Casimir bounds for Fe₇ as a sulfide-bridged trigonal prism with one end capped

All 7 sites are Fe³⁺ (s = 5/2). H = Σ J Sᵢ·Sⱼ over 12 bonds (model values, cm⁻¹):
J = 400 on 2–3, 2–4, 2–5, 3–4, 3–6, 4–7, 5–6, 5–7, 6–7
J = 200 on 1–2, 1–3, 1–4
Bound E₀, the lowest of its 279,936 energies, by splitting H into solvable pieces.

Bounds are rounded outwards (lower ones down, upper ones up). Gaps, the slack and its shares come from the printed numbers.

If H is a sum of pieces, E₀ is at least the sum of their lowest eigenvalues. S(A) sums the spins on the sites A, so S(A)² = Σ s(s+1) + 2Σ Sᵢ·Sⱼ. Two such spins of sizes a and b, coupled to c (written a ⊗ b → c), have S(A)·S(B) = [c(c+1) − a(a+1) − b(b+1)]/2. Images are under the 6 symmetries generated by (3 4)(6 7) and (2 3)(5 6).

Minimizing each bond, E₀ ≥ −3×200×(5/2)×(5/2 + 1) − 9×400×(5/2)×(5/2 + 1) = −36750. That would need S₂·S(1,3,4,5) = −4×8.75 = −35, below its minimum −27.5.

A star is a site with some of its neighbours. A linear program shares the couplings among stars:
  200 S₂·S(1,3,4,5) ≥ −200×(5/2)×(10 + 1) = −5500; likewise S₃·S(1,2,4,6) and S₄·S(1,2,3,7)
  200 S₅·S(2,6,7) ≥ −200×(5/2)×(15/2 + 1) = −4250; likewise S₆·S(3,5,7) and S₇·S(4,5,6)
Pairs in several pieces get their full J: 2×200 = 400 on 2–3, 2–5, 5–6 (and pairs equivalent by symmetry). So E₀ ≥ −3×5500 − 3×4250 = −29250. No weights do better: ⟨Sᵢ·Sⱼ⟩ = −6.25 on 1–2, 1–3, 1–4, 2–3, 2–4, 3–4, 5–6, 5–7, 6–7; −8.75 on 2–5, 3–6, 4–7 obeys all such inequalities at this energy. But it makes S(1,2,3,4)² = 35 + 2×(−6×6.25) = −40, below its minimum 0.

Adding triangles and tetrahedra:
  100 S(1,2,3,4)² ≥ 0
  100 S(2,3,4)² ≥ 100×(1/2)×(3/2) = 75
  200 S(5,6,7)² ≥ 200×(1/2)×(3/2) = 150
  400 S₂·S₅ ≥ −400×(5/2)×(5/2 + 1) = −3500; likewise S₃·S₆ and S₄·S₇
Pairs in several pieces get their full J: 2×200 = 400 on 2–3 (and pairs equivalent by symmetry). Subtract the squares' s(s+1) terms, 1300×8.75 = 11375. So E₀ ≥ 75 + 150 − 3×3500 − 11375 = −21650. Bicliques such as S(1,2)·S(3,4) gain nothing.

S(A)², S(B)² and S(A)·S(B) commute, so mixed pieces are solvable too, bonded or not:
  84 S₂·S(1,3,4,5) + 17 S(1,3,4,5)² is least at 5/2 ⊗ 6 → 7/2: 84×(−17.5) + 17×42 = −756 [3 images]
  71 S₂·S(3,4,5) + 16 S(3,4,5)² is least at 5/2 ⊗ 11/2 → 3: 71×(−16.25) + 16×35.75 = −581.75 [3 images]
  −34 S₅·S(1,3,4) + 12 S(1,3,4)² is least at 5/2 ⊗ 7/2 → 6: −34×8.75 + 12×15.75 = −108.5 [3 images]
  132 S₅·S(2,6,7) + 30 S(2,6,7)² is least at 5/2 ⊗ 11/2 → 3: 132×(−16.25) + 30×35.75 = −1072.5 [3 images]
  −92 S₂·S(6,7) + 38 S(6,7)² is least at 5/2 ⊗ 3 → 11/2: −92×7.5 + 38×12 = −234 [3 images]
  113 S₂·S₅ ≥ −113×(5/2)×(5/2 + 1) = −988.75; likewise S₃·S₆ and S₄·S₇
Pairs in several pieces get their full J: 84 + 2×34 + 2×24 = 200 on 1–2; 34 − 34 = 0 on 1–5; 2×84 + 2×71 + 34 + 32 + 24 = 400 on 2–3; 132 + 113 + 84 + 71 = 400 on 2–5; 60 + 34 + 32 − 34 − 92 = 0 on 2–6; 2×132 + 76 + 60 = 400 on 5–6 (and pairs equivalent by symmetry). Subtract the squares' s(s+1) terms, 954×8.75 = 8347.5. So E₀ ≥ −3×756 − 3×581.75 − 3×108.5 − 3×1072.5 − 3×234 − 3×988.75 − 8347.5 = −19572.

Any state's mean energy bounds E₀ from above. A collinear state with 3, 4, 5 down frustrates 1–2, 3–4, 6–7 and gives −7×2500 − 2×1250 + 1250 + 2×2500 = −13750. In a coupled state Sᵢ acts as gᵢS(A) (projection theorem), with g = 1 at first. Joining A to B adds the energy K times the product S(A)·S(B), where K = Σ J gᵢgⱼ over the bonds between them:
  Align S(1,7) to 5: g = 1/2.
  Align S(3,5) to 5: g = 1/2.
  S(1,7) with S₄, 5 ⊗ 5/2 → 5/2: product (8.75 − 30 − 8.75)/2 = −15, K = 200×(1/2) + 400×(1/2) = 300, energy −4500; g scales by (30 − 15)/8.75 = 12/7 and −5/7.
  S₂ with S(3,5), 5/2 ⊗ 5 → 5/2: product (8.75 − 8.75 − 30)/2 = −15, K = 2×400×(1/2) = 400, energy −6000; g scales by (8.75 − 15)/8.75 = −5/7 and 12/7.
  S(2,3,5) with S₆, 5/2 ⊗ 5/2 → 1: product (2 − 8.75 − 8.75)/2 = −7.75, K = 2×400×(6/7) = 4800/7, energy −37200/7; g scales by 1/2 and 1/2.
  S(1,4,7) with S(2,3,5,6), 5/2 ⊗ 1 → 3/2: product (3.75 − 8.75 − 2)/2 = −3.5, K = 200×(−5/14)×(6/7) + 200×(3/7)×(6/7) + 400×(−5/7)×(−5/14) + 400×(−5/7)×(3/7) + 400×(3/7)×(6/7) + 400×(1/2)×(6/7) = 15200/49, energy −7600/7.
So E₀ ≤ −4500 − 6000 − 37200/7 − 7600/7 = −16900, with S = 3/2.

method | certified E₀ | relative gap to −18272
12 bonds | ≥ −36750 | 101%
+ 49 stars | ≥ −29250 | 60%
+ 6 triangles and tetrahedra | ≥ −21650 | 18%
+ 6 bicliques | ≥ −21650 | 18%
18 pieces as above | ≥ −19572 | 7.1%
best mixed pieces found (<0.1 s) | ≥ −19565 | 7.1%
SDP, ⟨O†O⟩ ≥ 0 for O linear in the spins (6 moments, <0.1 s) | ≥ −21350 | 17%
SDP, O quadratic (56 moments, <0.1 s) | ≥ −18731 | 2.5%
collinear | ≤ −13750 | 25%
coupled | ≤ −16900 | 7.5%
matrix-product state (80 multiplets kept, S = 5/2, 2 s) | ≤ −18272 | 0

Uncertified ⟨Sᵢ·Sⱼ⟩, averaged over images, in the matrix-product state (coupled state in brackets): −0.73 (−2.57) on 1–2, −3.62 (−2.44) on 2–3, −7.62 (−7.21) on 2–5, −3.62 (−3.14) on 5–6. The last split's slack, −18272 + 19572 = 1300, divides among its pieces by how far their means in that state (from unrounded correlations) exceed their minima:
piece | mean | minimum | share with images
113 S₂·S₅ | −861 | −988.75 | 29%
84 S₂·S(1,3,4,5) + 17 S(1,3,4,5)² | −655 | −756 | 23%
−34 S₅·S(1,3,4) + 12 S(1,3,4)² | −40 | −108.5 | 16%
−92 S₂·S(6,7) + 38 S(6,7)² | −176 | −234 | 13%
132 S₅·S(2,6,7) + 30 S(2,6,7)² | −1023 | −1072.5 | 11%
71 S₂·S(3,4,5) + 16 S(3,4,5)² | −554 | −581.75 | 6%
Rounding makes the shares total 98%.